Sturmian bounds for LiH₅⁷⁺ as a piece of the body-centred cubic lattice

Nuclei 1–6, of charges 1, 1, 1, 1, 1, 3, are fixed at (0,0,1), (0,2,1), (1,1,0), (1,3,0), (2,0,1) and (3,1,2), in units of 1/√3. An electron in ℝ³, at distances r₁, …, r₆ from them, has H = −½Δ − 1/r₁ − … − 1/r₅ − 3/r₆ in atomic units. We enclose its ground energy E.

Bounds are rounded outwards (lower ones down, upper ones up), and the ratios Mv/v up for E's lower bound and down for its upper one. Gaps and percentages of −E come from the printed bounds.

The point group is C₁, and no two sites are equivalent. The table gives the distances Rᵢⱼ, the potential of the other charges Zⱼ, and ⟨H⟩ (rounded up) in each nucleus's own 1s orbital. Distances, overlaps and matrices are shown rounded, but used unrounded.
site | to 1 | to 2 | to 3 | to 4 | to 5 | to 6 | Σ Zⱼ/Rᵢⱼ | 1s energy
1 | 0 | 1.15 | 1 | 1.91 | 1.15 | 1.91 | 4.82 | −4.54
2 | 1.15 | 0 | 1 | 1 | 1.63 | 1.91 | 5.05 | −4.65
3 | 1 | 1 | 0 | 1.15 | 1 | 1.63 | 5.70 | −5.02
4 | 1.91 | 1 | 1.15 | 0 | 1.91 | 2 | 4.41 | −4.30
5 | 1.15 | 1.63 | 1 | 1.91 | 0 | 1 | 6.00 | −5.13
6 | 1.91 | 1.91 | 1.63 | 2 | 1 | 0 | 3.16 | −7.64
Site 6 gives E ≤ −7.64, and merging all 8 units of charge gives E ≥ −32.

In the inner product of −½Δ + k²/2, k/rᵢ = Σₙ Pᵢₙ/n, where Pᵢₙ projects on the n² Sturmians of shell n about site i (hydrogen orbitals, all with exponent k). So H ≥ −k²/2 exactly when K = Σ ZᵢPᵢₙ/n is at most k (Birman–Schwinger). Past shell N, replacing 1/n by 1/(N+1) raises K and gives a lower bound on E, while replacing it by 0 gives an upper bound. As Σₙ Pᵢₙ = 1, either leaves a finite matrix.

For N = 1, K ≤ 4 + ½Σ ZᵢPᵢ₁, and that sum's nonzero eigenvalues are those of Mᵢⱼ = S(Rᵢⱼ)Zⱼ, with the overlap S(R) = (1+kR)e^(−kR). For a positive v, the top one lies between the least and greatest (Mv)ᵢ/vᵢ (Collatz–Wielandt). At k = 5.6, S(1) = 0.024, S(1.15) = 0.012, S(1.63) = 0.0011 and the rest are under 0.0005. Here are M and a v:
M | 1 | 2 | 3 | 4 | 5 | 6 | v | Mv/v
1 | 1 | 0.012 | 0.024 | <0.001 | 0.012 | 0.001 | 1 | 1.049
2 | 0.012 | 1 | 0.024 | 0.024 | 0.001 | 0.001 | 1 | 1.063
3 | 0.024 | 0.024 | 1 | 0.012 | 0.024 | 0.003 | 1 | 1.089
4 | <0.001 | 0.024 | 0.012 | 1 | <0.001 | 0.001 | 1 | 1.038
5 | 0.012 | 0.001 | 0.024 | <0.001 | 1 | 0.073 | 1 | 1.111
6 | <0.001 | <0.001 | 0.001 | <0.001 | 0.024 | 3 | 1 | 3.027
So K ≤ 4 + 3.027/2 ≤ 5.6, and E ≥ −15.68.
For the upper bound, K ≥ Σ ZᵢPᵢ₁. At k = 3, S(1) = 0.199, S(1.15) = 0.140, S(1.63) = 0.044, S(1.91) = 0.022 and S(2) = 0.017. Here are M and a v:
M | 1 | 2 | 3 | 4 | 5 | 6 | v | Mv/v
1 | 1 | 0.140 | 0.199 | 0.022 | 0.140 | 0.065 | 0 | –
2 | 0.140 | 1 | 0.199 | 0.199 | 0.044 | 0.065 | 0 | –
3 | 0.199 | 0.199 | 1 | 0.140 | 0.199 | 0.132 | 0 | –
4 | 0.022 | 0.199 | 0.140 | 1 | 0.022 | 0.052 | 0 | –
5 | 0.140 | 0.044 | 0.199 | 0.022 | 1 | 0.597 | 1 | 3.389
6 | 0.022 | 0.022 | 0.044 | 0.017 | 0.199 | 3 | 4 | 3.049
So K reaches 3.049 ≥ 3, and E ≤ −4.5.

More shells, with k tuned, give these bounds in interval arithmetic.
N | functions | tail 8/(N+1) | lower | upper | gap/(−E) | time
1 | 6 | 4 | −15.2 | −4.6 | 139% | 70 ms
2 | 30 | 8/3 | −11.0 | −5.3 | 75% | 50 ms
3 | 84 | 2 | −9.27 | −6.25 | 39% | 70 ms
4 | 180 | 8/5 | −8.51 | −6.87 | 21% | 0.1 s
6 | 546 | 8/7 | −8.03 | −7.44 | 7.7% | 0.6 s
8 | 1224 | 8/9 | −7.90 | −7.61 | 3.8% | 2.9 s
9 | 1710 | 4/5 | −7.87 | −7.65 | 2.9% | 6.5 s
From N = 6 to 9 the gap falls like N^−2.4. The upper bound passes site 6's −7.64 by N = 9. An uncertified Ritz calculation in 303 Gaussians gives −7.78.

A cut only misprices the weight beyond it. Here, uncertified, are the N = 9 trial state's weights ⟨Pᵢₙ⟩ in percent, the Gaussians' ⟨1/rᵢ⟩ = −∂E/∂Zᵢ, and the same derivative of the N = 2 lower bound.
site | n=1 | 2 | 3 | 4 | 5 | 6 | 7 | n>7 | ⟨1/rᵢ⟩ | at N=2
1 | 0.4 | 2.6 | 9.6 | 20.3 | 23.7 | 14.2 | 7.4 | 21.8 | 0.573 | 1.54
2 | 0.3 | 2.2 | 8.4 | 19.7 | 25.1 | 15.0 | 7.5 | 21.8 | 0.563 | 1.54
3 | 1.4 | 6.1 | 16.8 | 26.3 | 19.7 | 8.5 | 5.7 | 15.5 | 0.689 | 1.54
4 | 0.1 | 1.2 | 5.9 | 16.8 | 25.5 | 17.9 | 8.3 | 24.3 | 0.527 | 1.54
5 | 9.1 | 26.9 | 33.1 | 14.1 | 5.5 | 3.0 | 1.9 | 6.4 | 1.13 | 1.60
6 | 83.7 | 12.8 | 2.6 | 0.7 | 0.2 | <0.1 | <0.1 | <0.1 | 2.83 | 4.60
So ⟨−½Δ⟩ ≈ −7.779 + 0.573 + 0.563 + 0.689 + 0.527 + 1.13 + 3×2.83 ≈ 4.2. Cutting only some sites from 6 shells to 2 drops the lower bound from −8.022 to −8.561 for {4} (7.0% of −E), −8.541 for {2} (6.8%), −8.536 for {1} (6.7%), −8.467 for {3} (5.8%), −8.248 for {5} (3.0%) and −8.028 for {6} (0.078%).

Multiplying every length by t, at N = 6, with the nuclear repulsion U ≥ 17.72/t:
t | E | gap/(−E) | E + U at least
0.25 | [−16.934, −16.889] | 0.27% | 53.9
0.5 | [−11.48, −11.36] | 1.1% | 23.9
0.75 | [−9.13, −8.84] | 3.3% | 14.4
1 | [−8.03, −7.44] | 7.9% | 9.69
1.25 | [−7.48, −6.54] | 14% | 6.69
1.5 | [−7.21, −5.88] | 23% | 4.60
2 | [−7.00, −5.07] | 38% | 1.86
E rises with t (Lieb–Simon), so each row's lower bound holds out to the next, starting from −32 at t = 0. That keeps E + U above Li²⁺'s −4.5 for all t ≤ 2.